⁷⁵Ni in the p3/2–f5/2–p1/2–g9/2 shell model with a surface delta force, spin 9/2

⁷⁵Ni is modelled as 19 neutrons outside an inert ⁵⁶Ni core, in the finite basis of the orbits 1p3/2, 0f5/2, 1p1/2 and 0g9/2 at ε = 0, 0.8, 1.1 and 3.5 MeV. They interact only through the surface delta force −4πA δ(Ω₁₂), with all radial integrals set to 1 and A = 0.25 MeV. Bound E, the lowest of the 27 levels with spin I = 9/2 and either parity.

Bounds are rounded outwards (lower ones down, upper ones up). Gaps come from the printed numbers, and each set of other percentages is rounded to sum to 100%, counting any unlisted rest.

Some diagonal elements of the interaction V, in MeV:
f5/2–f5/2, J = 0, 2, 4: −0.75, −0.17, −0.07
f5/2–p1/2, J = 2, 3: −0.30, 0
f5/2–g9/2, J = 2…7: 0, −0.06, 0, −0.14, 0, −0.37
p1/2–p1/2, J = 0: −0.25
p1/2–g9/2, J = 4, 5: 0, −0.23
g9/2–g9/2, J = 0, 2, 4, 6, 8: −1.25, −0.30, −0.16, −0.09, −0.05
Between J = 0 pairs in p3/2, f5/2, p1/2, g9/2, V ≈ [−0.50, −0.61, −0.35, −0.79; −0.61, −0.75, −0.43, −0.97; −0.35, −0.43, −0.25, −0.56; −0.79, −0.97, −0.56, −1.25].

Average over all determinants of (p3/2)⁴ (f5/2)⁶ (p1/2)² (g9/2)⁷. Pair counts times means of the unrounded V are 6·(−0.167) for p3/2–p3/2, 24·(−0.125) for p3/2–f5/2, 8·(−0.125) for p3/2–p1/2, 28·(−0.125) for p3/2–g9/2, 15·(−0.150) for f5/2–f5/2, 12·(−0.125) for f5/2–p1/2, 42·(−0.125) for f5/2–g9/2, 1·(−0.250) for p1/2–p1/2, 14·(−0.125) for p1/2–g9/2 and 21·(−0.139) for g9/2–g9/2. With Σε = 31.5, this centroid, taken without regard to spin, is 9.08.

H is the sum over 171 pairs of V + (ε₁ + ε₂)/18, whose lowest eigenvalues are at least −2.548 (J = 0⁺), −1.020 (J = 2⁺), −0.395 (J = 4⁺) and −0.342 (J = 3⁻). So E ≥ 171·(−2.548) ≥ −435.71. By Sasaki's bound one pair state holds at most (19 − 1)/2 = 9 pairs, so filling the multiplets gives E ≥ 9·(−2.548) + 45·(−1.020) + 81·(−0.395) + 36·(−0.342) ≥ −113.14.

Minimizing ⟨H⟩ over two-body density matrices that obey necessary conditions gives a lower bound. Coupled to good angular momentum, the matrix has 65 entries, with ⟨I²⟩ = 99/4 (which fixes the spin only on average). D, Q and G require ⟨O†O⟩ ≥ 0 for O = aa, a†a† and a†a, and T1 and T2 require ⟨O†O + OO†⟩ ≥ 0 for a†a†a† and a†a†a, in blocks labelled by the rank and parity of O. Where a row's optimum clearly violates a block not yet imposed, one is named.
conditions | blocks, largest size | E ≥ | gap | violated eigenvalue | time
D | 13, 6 | −251.06 | 23336% | G(1⁺): −21 | 30 ms
DQ | 26, 6 | 6.31 | 150% | G(3⁺): −0.14 | 40 ms
DG | 29, 9 | 7.05 | 83% | Q(2⁺): −0.094 | 60 ms
DQG | 42, 9 | 7.40 | 51% | T2(5/2⁺): −0.044 | 70 ms
+T1 | 63, 16 | 7.40 | 51% | T2(5/2⁺): −0.044 | 0.1 s
+T2 | 88, 50 | 7.56 | 37% | – | 0.9 s
From above, diagonalization in the better parity sector (47 states, 30 ms) gives 7.97. So 7.56 ≤ E ≤ 7.97 MeV, with the lower bound from the +T2 row, whose own certificate isn't printed. Gaps to that upper bound are shares of 1.11 MeV, the trial state's gain below the centroid.

In the trial state, the DQG certificate's squares make up its gap of 0.57 MeV (G 97%, Q 3%). Of its 16 G blocks, these matter most. Listed, from unrounded values, are the lowest eigenvalue at the DQ optimum, the MeV lost if the block is dropped, its squares' value in the trial state, and the main transitions in its leading square.
block | eigenvalue | loss | value | transitions
(3⁺) | −0.14 | 0.16 | 0.15 | 40% p3/2→p3/2, 32% f5/2→f5/2, 10% f5/2→p3/2
(5⁺) | −0.07 | 0.027 | 0.32 | 92% g9/2→g9/2, 8% f5/2→f5/2
(1⁺) | −0.04 | 0.020 | 0.003 | 46% f5/2→f5/2, 14% f5/2→p3/2, 10% p1/2→p1/2
(2⁻) | −0.03 | 0.0090 | 0.02 | 96% g9/2→f5/2, 4% f5/2→g9/2
(4⁻) | −0.03 | 0.0063 | 0.03 | 42% g9/2→p1/2, 39% g9/2→f5/2, 15% g9/2→p3/2

The orbits' occupations (uncertified), and the number of pairs in the fullest J = 0 state:
optimum | p3/2 | f5/2 | p1/2 | g9/2 | pairs
DQ | 3.91 | 5.83 | 1.93 | 7.33 | 2.30
DQG | 3.96 | 5.91 | 1.97 | 7.16 | 1.71
+T1 | 3.96 | 5.91 | 1.97 | 7.16 | 1.71
+T2 | 3.97 | 5.93 | 1.97 | 7.13 | 1.60
diagonalization | 3.98 | 5.95 | 1.98 | 7.10 | 1.31

The lowest level of each of these spins, with the same H, has these two lower bounds and upper bound:
I | DQG | +T2 | E ≤
1/2 | 7.16 | 7.17 | 10.13
3/2 | 7.19 | 7.21 | 9.06
5/2 | 7.24 | 7.30 | 8.96
7/2 | 7.31 | 7.41 | 8.83
9/2 | 7.40 | 7.56 | 7.97
11/2 | 7.54 | 7.74 | 9.05
13/2 | 7.75 | 7.96 | 9.02
These figures can't order I = 1/2, 3/2, 5/2, 7/2, 11/2 or 13/2 against I = 9/2.